Quantum bond vibrations in a C₂₆H₁₆²⁺ skeleton with six six-membered rings

In a Su–Schrieffer–Heeger model without Coulomb terms, 24 π electrons in all, each of spin ½, move on 26 carbon atoms, bonded along 1–2–3–4–5–6–7–8–9–10–1, 3–8, 6–14–13–12–11–7, 12–18–19–20–21–22–17–18, 13–15–16–17, 20–26–25–24–23–21. The one-electron matrix h has −t on each of the 31 bonds, and each t is the coordinate of its own untruncated oscillator, with the potential (t − 1)²/κ and the quantum ω. In units of an unstrained bond's hopping, κ = 0.4 and ω = 0.1. Enclose the ground energy E, counted from the free oscillators' zero-point energy.

Bounds are rounded outwards (lower ones down, upper ones up), and both terms of a bond's energy are rounded so as to lower it. The tables' gaps come from the printed numbers.

At t = 1, det(x + h) = (x − 1)(x + 1)(x²⁴ − 30x²² + 389x²⁰ − 2872x¹⁸ + 13392x¹⁶ − 41349x¹⁴ + 86138x¹² − 120934x¹⁰ + 112196x⁸ − 65969x⁶ + 22846x⁴ − 4104x² + 289). The occupied Hückel levels are −2.539, −2.369, −2.118, −1.812, −1.533, −1.494, −1.369, −1.207, −1.102, −1.000, −0.759, −0.519, which before rounding give −35.641. A Lewis structure that doubles 1–10, 2–3, 4–5, 6–14, 7–11, 8–9, 12–13, 15–16, 17–22, 18–19, 20–26, 21–23, at t = 1.4, gives E ≤ −12·2.4 = −28.8.

At any geometry the electrons' energy is at least −tr|X| − 2μ, with X = h − μ, and tr|X| ≤ tr(A + XA⁻¹X)/2 for every matrix A > 0. That is quadratic in the t's, so H lies above a set of softened harmonic oscillators. For μ = 0 and a diagonal A, each atom adds −A/2. A bond gains −ct², with c the mean of 1/A on its two atoms, and its ground energy is −c/(1 − κc) + (ω/2)(√(1 − κc) − 1).
A = 2, as in McClelland's bound, gives E ≥ −26·1 − 31(0.625 + 0.0053) = −45.5393. Better, take A = 1.8 on the 16 atoms with two bonds and 2.2 on the ten atoms with three bonds:
eight bonds of type 2–2: c = 5/9, 1 − κc = 7/9, energy −0.7143 − 0.006
16 bonds of type 2–3: c = 50/99, 1 − κc = 79/99, energy −0.633 − 0.0054
seven bonds of type 3–3: c = 5/11, 1 − κc = 9/11, energy −0.5556 − 0.0048
So E ≥ −(16·1.8 + 10·2.2)/2 − 8·0.7203 − 16·0.6384 − 7·0.5604 = −45.2996.

From above, relaxing the bonds to t = 1 + κp, with p the bond order, moves the levels to −3.09, −2.90, −2.60, −2.24, −1.91, −1.85, −1.68, −1.49, −1.37, −1.22, −0.96, −0.69, at an elastic cost of 4.195. From the unrounded levels, that determinant gives E ≤ −39.824, and mixing in states with one phonon and one electron–hole pair gives E ≤ −39.899 (0.2 s). The unrounded levels' HOMO–LUMO gap goes from 0.070 to 0.159. The tables give upper minus lower bound relative to the upper bound's gain over Hückel, here 4.258. The choice A = |X|, with μ at the Fermi level, makes the inequality exact at one geometry. At the relaxed one its diagonal is 1.68, 1.63, 1.96, 1.62, 1.62, 1.97, 1.92, 1.93, 1.63, 1.68, 1.58, 1.92, 1.97, 1.53, 1.59, 1.59, 1.96, 1.93, 1.53, 1.97, 1.98, 1.50, 1.59, 1.68, 1.66, 1.60. The first two rows are worked above, and the last bound is a separate certificate with a full matrix A.
A | E ≥ | gap
a number | −45.5393 | 132%
by number of bonds | −45.2996 | 127%
|X| with every t ≈ 1.23 | no bound: the oscillators are unstable | undefined
|X| at the relaxed geometry | no bound: the oscillators are unstable | undefined
optimized (50 ms) | −40.279 | 8.9%

The optimized A leaves frequencies of 0.60 to 0.89 times ω. Against the determinant it loses 0.455, 19% of that in the potential's minimum and 81% in zero-point energy, while the phonon admixture gains 0.075. Uncertified:
bonds | Hückel p | relaxed t | mean t in the lower bound
1–2 | 0.69 | 1.28 | 1.28
1–10 | 0.62 | 1.24 | 1.24
2–3 | 0.59 | 1.24 | 1.22
3–4 | 0.49 | 1.19 | 1.21
3–8 | 0.53 | 1.22 | 1.21
4–5 | 0.78 | 1.32 | 1.29
5–6 | 0.49 | 1.18 | 1.21
6–7 | 0.49 | 1.20 | 1.20
6–14 | 0.64 | 1.26 | 1.23
7–8 | 0.48 | 1.19 | 1.18
7–11 | 0.59 | 1.23 | 1.24
8–9 | 0.58 | 1.23 | 1.23
9–10 | 0.70 | 1.28 | 1.27
11–12 | 0.65 | 1.27 | 1.24
12–13 | 0.46 | 1.18 | 1.19
12–18 | 0.45 | 1.17 | 1.19
13–14 | 0.54 | 1.21 | 1.22
13–15 | 0.60 | 1.25 | 1.22
15–16 | 0.59 | 1.23 | 1.26
16–17 | 0.59 | 1.25 | 1.22
17–18 | 0.51 | 1.20 | 1.19
17–22 | 0.49 | 1.19 | 1.22
18–19 | 0.62 | 1.26 | 1.24
19–20 | 0.50 | 1.19 | 1.22
20–21 | 0.50 | 1.20 | 1.19
20–26 | 0.61 | 1.25 | 1.23
21–22 | 0.56 | 1.23 | 1.23
21–23 | 0.56 | 1.22 | 1.22
23–24 | 0.63 | 1.26 | 1.27
24–25 | 0.67 | 1.27 | 1.25
25–26 | 0.60 | 1.24 | 1.26

one change | range of relaxed t | E ≥, relaxed A | E ≥, optimized A | E ≤ | gap
ω = 0.03 | as above | unstable | −39.992 | −39.848 | 3.4%
ω = 0.3 | as above | unstable | −40.927 | −40.018 | 21%
ω = 0.5 | as above | unstable | −41.485 | −40.114 | 31%
ω = 1 | as above | unstable | −42.720 | −40.300 | 52%
κ = 0.1 | 1.04 to 1.08 | −36.887 | −36.838 | −36.707 | 12%
κ = 0.2 | 1.09 to 1.16 | −38.112 | −37.996 | −37.772 | 11%
κ = 0.3 | 1.13 to 1.24 | unstable | −39.141 | −38.835 | 9.6%
κ = 1.2 | 1.44 to 2.01 | unstable | −49.304 | −48.421 | 6.9%
κ = 1.5 | 1.52 to 2.29 | unstable | −52.710 | −51.633 | 6.7%